Which solvable potential comes closest to a Coulomb-plus-logarithmic potential for charmonium?

In the continuum in three dimensions, H = −0.625∇² + V(r), in GeV and GeV⁻¹, for two quarks of mass 1.6, with V(r) = −0.1/r + 0.6 ln r. With n radial nodes, bound the levels (n = 0, ℓ = 0), (n = 0, ℓ = 1), (n = 1, ℓ = 0) and (n = 2, ℓ = 0) by pointwise comparison with solvable potentials. Errors, in brackets, are relative to the kinetic energy.

Bounds are rounded outwards (lower ones down, upper ones up). Errors and the gap come from the printed numbers.

Let U be V plus the centrifugal term. If U − W ≥ c everywhere, min–max puts each level above c plus W's level, and U − W ≤ c puts it below. Each c is proved in interval arithmetic, for rounded parameters. Only some of the forms tried are listed. On each side the last is the best, leaving aside any that barely improves on a simpler one. Errors are measured from the middle of the node count's interval.

For n = 0, ℓ = 0, U = −0.1/r + 0.6 ln r, and a validated node count gives 0.5691 < E < 0.5692, with a kinetic energy near 0.336.
- The Coulomb form, W = 0.625[s(s − 1)/r² − b/r], has the level 0.625[−b²/(2n + 2s)²]. With s = 1 and b = 1.46: W = −0.9125/r and U − W ≥ 0.7819, tightest at r ≈ 1.4. Adding 0.625[−(1.46/2)²] ≈ −0.3331 gives E ≥ 0.448 (36%).
- The Pöschl–Teller form, W = 0.625[α²s(s − 1)/sinh²(αr) − α²b(b + 1) sech²(αr)], has the level 0.625[−α²(b − s − 2n)²] if b > s + 2n. With α = 0.6, s = 0.84 and b = 1.76: W = −0.03024/sinh²(0.6r) − 1.09296 sech²(0.6r) and U − W ≥ 0.709, tightest at r ≈ 0.53 and 2.2. Adding 0.625[−(0.6·0.92)²] ≈ −0.1904 gives E ≥ 0.518 (15%).
- From below, the search found no gain from moving s away from 1 in the Coulomb form.
- The oscillator form, W = 0.625[s(s − 1)/r² + b²r²], has the level 0.625[b(4n + 2s + 1)]. With s = 1 and b = 0.348: W = 0.07569r² and U − W ≤ 0.0639, tightest at r ≈ 2.1. Adding 0.625[0.348·3] ≈ 0.6525 gives E ≤ 0.717 (44%).
- The trigonometric Rosen–Morse form, W = 0.625[s(s − 1)α²/sin²(αr) − bα cot(αr)], has the level 0.625[−b²/(2n + 2s)² + α²(n + s)²] inside a wall at π/α. With α = 0.48, s = 1.24 and b = 1.63: W = 0.0428544/sin²(0.48r) − 0.489 cot(0.48r) and U − W ≤ 0.6508, tightest at r ≈ 0.68 and 2.6. Adding 0.625[0.5952² − (1.63/2.48)²] ≈ −0.0486 gives E ≤ 0.603 (10%).
- From above, the search found no gain from moving s away from 1 in the oscillator form.
The gap is 25%. This is how far the two best curves lie from U:
r | 0.44 | 0.96 | 1.8 | 2.9 | 4.2
probability inside r | 2% | 15% | 51% | 85% | 98%
Pöschl–Teller, below | 0.015 | 0.042 | 0.011 | 0.026 | 0.157
trigonometric Rosen–Morse, above | 0.065 | 0.011 | 0.010 | 0.002 | 0.099

For n = 0, ℓ = 1, U = −0.1/r + 0.6 ln r + 1.25/r², and a validated node count gives 0.96224 < E < 0.96225, with a kinetic energy near 0.318.
- Coulomb, with s = 2 and b = 2.87: W = 1.25/r² − 1.79375/r and U − W ≥ 1.2226, tightest at r ≈ 2.8. Adding 0.625[−(2.87/4)²] ≈ −0.3218 gives E ≥ 0.900 (20%).
- Pöschl–Teller, with α = 0.27, s = 1.68 and b = 3.93: W = 0.0520506/sinh²(0.27r) − 0.88276888125 sech²(0.27r) and U − W ≥ 1.1814, tightest at r ≈ 1.7 and 4.1. Adding 0.625[−(0.27·2.25)²] ≈ −0.2307 gives E ≥ 0.950 (3.9%).
- Oscillator, with s = 2 and b = 0.2: W = 1.25/r² + 0.025r² and U − W ≤ 0.417, tightest at r ≈ 3.6. Adding 0.625[0.2·5] ≈ 0.6250 gives E ≤ 1.042 (25%).
- Trigonometric Rosen–Morse, with α = 0.24, s = 2.43 and b = 3.31: W = 0.1250964/sin²(0.24r) − 0.4965 cot(0.24r) and U − W ≤ 1.04654, tightest at r ≈ 1.8 and 4.4. Adding 0.625[0.5832² − (3.31/4.86)²] ≈ −0.07733 gives E ≤ 0.9693 (2.2%).

For n = 1, ℓ = 0, U = −0.1/r + 0.6 ln r, and a validated node count gives 1.0856 < E < 1.0857, with a kinetic energy near 0.318.
- Coulomb, with s = 1 and b = 2.85: W = −1.78125/r and U − W ≥ 1.2182, tightest at r ≈ 2.8. Adding 0.625[−(2.85/4)²] ≈ −0.3173 gives E ≥ 0.900 (58%).
- Pöschl–Teller, with α = 0.33, s = 0.77 and b = 3.99: W = −0.01205386875/sinh²(0.33r) − 1.35513118125 sech²(0.33r) and U − W ≥ 1.1322, tightest at r ≈ 0.57 and 4.8. Adding 0.625[−(0.33·1.22)²] ≈ −0.1013 gives E ≥ 1.030 (18%).
- Oscillator, with s = 1 and b = 0.143: W = 0.012780625r² and U − W ≤ 0.6263, tightest at r ≈ 4.9. Adding 0.625[0.143·7] ≈ 0.6256 gives E ≤ 1.252 (52%).
- Trigonometric Rosen–Morse, with α = 0.28, s = 1.41 and b = 2.37: W = 0.0283269/sin²(0.28r) − 0.41475 cot(0.28r) and U − W ≤ 0.9894, tightest at r ≈ 0.77 and 5.4. Adding 0.625[0.6748² − (2.37/4.82)²] ≈ 0.1335 gives E ≤ 1.123 (12%).

For n = 2, ℓ = 0, U = −0.1/r + 0.6 ln r, and a validated node count gives 1.3622 < E < 1.3623, with a kinetic energy near 0.312.
- Coulomb, with s = 1 and b = 4.25: W = −2.65625/r and U − W ≥ 1.4696, tightest at r ≈ 4.3. Adding 0.625[−(4.25/6)²] ≈ −0.3136 gives E ≥ 1.156 (66%).
- Pöschl–Teller, with α = 0.23, s = 0.72 and b = 6.33: W = −0.0066654/sinh²(0.23r) − 1.53406363125 sech²(0.23r) and U − W ≥ 1.3793, tightest at r ≈ 0.59 and 7.4. Adding 0.625[−(0.23·1.61)²] ≈ −0.0857 gives E ≥ 1.293 (22%).
- Oscillator, with s = 1 and b = 0.09: W = 0.0050625r² and U − W ≤ 0.9117, tightest at r ≈ 7.8. Adding 0.625[0.09·11] ≈ 0.6188 gives E ≤ 1.531 (54%).
- Trigonometric Rosen–Morse, with α = 0.19, s = 1.64 and b = 3.23: W = 0.0236816/sin²(0.19r) − 0.3835625 cot(0.19r) and U − W ≤ 1.2317, tightest at r ≈ 0.96 and 8.4. Adding 0.625[0.6916² − (3.23/7.28)²] ≈ 0.1759 gives E ≤ 1.408 (15%).

By these comparisons, the step from (n = 0, ℓ = 1) up to (n = 1, ℓ = 0) is between 0.06 and 0.18, which proves their order.